Relaxation rate of a birth–death process with stimulated and spontaneous emission

A count n = 0, 1, 2, … rises by one at rate b(n) = 3n²/(n² + 1) + (n + 1) (cooperative self-activation + stimulated and spontaneous emission) and falls by one at rate d(n) = 0.25n(n + 1) (recombination with an excess partner). Bound the generator's gap Δ, with no cut-off on n.

Bounds are rounded outwards (lower ones down, upper ones up), and the constant B in Hardy's inequality is rounded up. Percentages come from the printed bounds.

For any observable f, the differences f(n+1) − f(n) decay under a tridiagonal matrix whose row n is −d(n), a(n) = b(n) + d(n+1), −b(n+1). Constants drop out, so its lowest level is Δ. A positive trial vector with successive ratios v(n) gives Chen's Barta-type bound Δ ≥ inf κ(n), κ = a(n) − d(n)/v(n−1) − b(n+1)v(n).
With v = 1, κ = (n⁵ + n⁴ + n³ − n² − 12n − 8)/[2(n² + 1)(n² + 2n + 2)], and runs −2, −0.9, 0.2, 0.876, 1.44, 1.97, …. Its least value is at n = 0, and gives no bound.

From π(n+1)/π(n) = b(n)/d(n+1), the equilibrium π runs 0.0155, 0.0311, 0.0725, 0.1305, 0.1748, 0.1824, 0.1543, 0.1093, 0.0665, 0.0353, 0.0166, 0.0070, 0.0027, …, with median 5. Hardy's inequality gives Δ ≥ 1/(4B), where B is the largest product of a tail's probability and the resistance Σ1/(πb) between it and the median. From the unrounded π, the largest on each side are 0.01553 × 78.00 for n ≤ 0 and 0.2389 × 1.270 for n ≥ 7. So Δ ≥ 1/(4 × 1.22) ≥ 0.204.

To force κ ≥ x, take p(n) = b(n+1)v(n) from the pivots p(n) = a(n) − x − b(n)d(n)/p(n−1):
n | b | d | a | p at x = 0.77, rounded down | at 0.79, up
0 | 1 | 0 | 1.5 | 0.73 | 0.71
1 | 3.5 | 0.5 | 5 | 1.83 | 1.75
2 | 5.4 | 1.5 | 8.4 | 3.2 | 2.99
3 | 6.7 | 3 | 11.7 | 4.64 | 4.19
4 | 133/17 | 5 | 521/34 | 6.12 | 5.2
5 | 231/26 | 7.5 | 252/13 | 7.72 | 5.79
6 | 367/37 | 10.5 | 885/37 | 9.65 | 5.15
7 | 10.94 | 14 | 28.94 | 12.2 | −1.58
8 | 777/65 | 18 | 4479/130 | – | –
As p(7) ≥ b(8), continue with v = 1. Then κ(8 + j) − 0.77 ≥ (50j⁵ + 1973j⁴ + 31032j³ + 242855j² + 943486j + 1449990)/[100(j² + 18j + 82)(j² + 16j + 65)] ≥ 0, so Δ ≥ 0.77. The pivot −1.58 shows that a finite block has a level at or below 0.79, so Δ ≤ 0.79.

The same two tests, with x optimized:
pivots kept | tail v | Δ ≥ | Δ ≤ | width over the best upper bound | seconds
2 | 1 | none | 1.06 | – | 0.2
4 | 1 | 0.295 | 0.857 | 72% | 0.2
6 | 1 | 0.716 | 0.807 | 12% | 0.2
9 | 1 | 0.7775 | 0.7837 | 0.79% | 0.2
11 | 1 | 0.77969 | 0.78059 | 0.12% | 0.2
13 | 1 | 0.779923 | 0.780021 | 0.013% | 0.2
15 | 1 | 0.779943 | 0.779951 | 0.0010% | 0.2

So 0.779943 ≤ Δ ≤ 0.779951, a width of 0.0010% of the upper bound. Hardy reaches 26% of that bound. The test function n has ⟨b⟩/Var n ≈ 8.76/4.89, about 2.30 times that bound (uncertified).